Energy bounds for the spin-½ XX–Heisenberg chain with Fibonacci bonds

An infinite chain has spins Sₙ of length ½ (ħ = 1). A bond of type A adds SˣₙSˣₙ₊₁ + SʸₙSʸₙ₊₁ to H, and one of type B adds 0.5 Sₙ·Sₙ₊₁. The letters are those of the infinite word that A → AB, B → A generates. Bound the ground-state energy per site, e.

Bounds are rounded outwards (lower ones down, upper ones up). Gaps come from the printed bounds.

The word begins ABAABABAABAABABAABABAABA. The letter counts transform by [[1, 1], [1, 0]], with leading eigenvalue (1 + √5)/2, so A and B have frequencies (−1 + √5)/2 and (3 − √5)/2. Counting longer words in the substituted ones gives theirs likewise. Share each term equally among the windows of three spins that hold it. H is the sum of the windows' operators, so e is at least the mean of their lowest levels.

bonds | frequency | operator | lowest level
AA | −2 + √5 | 0.5 (Sˣ₁Sˣ₂ + Sʸ₁Sʸ₂) + 0.5 (Sˣ₂Sˣ₃ + Sʸ₂Sʸ₃) | −√2/4 ≈ −0.3536
AB | (3 − √5)/2 | 0.5 (Sˣ₁Sˣ₂ + Sʸ₁Sʸ₂) + 0.25 S₂·S₃ | −0.3004
BA | (3 − √5)/2 | 0.25 S₁·S₂ + 0.5 (Sˣ₂Sˣ₃ + Sʸ₂Sʸ₃) | −0.3004

So e ≥ −0.3130.

On five spins equal shares give −0.3025. Shares may depend on the word, if they still add up along the chain. These optimized and rounded ones do better:

bonds | frequency | operator | lowest level
AABA | −2 + √5 | 0.2 (Sˣ₁Sˣ₂ + Sʸ₁Sʸ₂) + 0.35 (Sˣ₂Sˣ₃ + Sʸ₂Sʸ₃) + 0.15 S₃·S₄ + 0.15 (Sˣ₄Sˣ₅ + Sʸ₄Sʸ₅) | −0.3030
ABAA | −2 + √5 | 0.15 (Sˣ₁Sˣ₂ + Sʸ₁Sʸ₂) + 0.15 S₂·S₃ + 0.35 (Sˣ₃Sˣ₄ + Sʸ₃Sʸ₄) + 0.2 (Sˣ₄Sˣ₅ + Sʸ₄Sʸ₅) | −0.3030
ABAB | (7 − 3√5)/2 | 0.15 (Sˣ₁Sˣ₂ + Sʸ₁Sʸ₂) + 0.15 S₂·S₃ + 0.35 (Sˣ₃Sˣ₄ + Sʸ₃Sʸ₄) + 0.1 S₄·S₅ | −0.2836
BAAB | −2 + √5 | 0.1 S₁·S₂ + 0.3 (Sˣ₂Sˣ₃ + Sʸ₂Sʸ₃) + 0.3 (Sˣ₃Sˣ₄ + Sʸ₃Sʸ₄) + 0.1 S₄·S₅ | −0.2907
BABA | (7 − 3√5)/2 | 0.1 S₁·S₂ + 0.35 (Sˣ₂Sˣ₃ + Sʸ₂Sʸ₃) + 0.15 S₃·S₄ + 0.15 (Sˣ₄Sˣ₅ + Sʸ₄Sʸ₅) | −0.2836

So e ≥ −0.2945.

From above, cut the chain into blocks in symmetrized ground states, so that cut bonds average to zero. For example, open blocks have ground energies −0.500 for A, −0.375 for B, −0.995 for AAB, −1.046 for ABA and −0.873 for BAB. Optimized cuts give e ≤ −0.227 for blocks of up to 2 spins, −0.251 for 4, −0.263 for 6, −0.270 for 8, −0.271 for 10, −0.272 for 12 and −0.273 for 14. With up to six, the main blocks are AABAA (54% of the spins), ABAA (28%) and A (18%). After 15 substitutions A and B become blocks of 1597 and 987 spins that tile the chain with the frequencies of A and B. On them, matrix-product states of bond dimension 16 have energies of at most −447.34 and −276.32, so the mean energy over the mean length gives e ≤ −0.2800.

In the optimized lower bounds below, each window may pass to the next any operator on their common spins, which can beat the shares printed above. A gap is the distance to −0.2800, as a fraction of |e| ≈ 0.2800.

spins | words | equal shares | gap | optimized | gap | time
3 | 3 | −0.3130 | 12% | −0.313 | 12% | 0.09 s
4 | 4 | −0.333 | 19% | −0.312 | 11% | 0.2 s
5 | 5 | −0.3025 | 8.0% | −0.294 | 5.0% | 0.4 s
6 | 6 | −0.311 | 11% | −0.293 | 4.6% | 1 s
7 | 7 | −0.297 | 6.1% | −0.2872 | 2.6% | 9 s

Hence −0.2872 ≤ e ≤ −0.2800. The lower bound comes from the optimized windows of seven spins in this table, by a separate certificate that is not printed.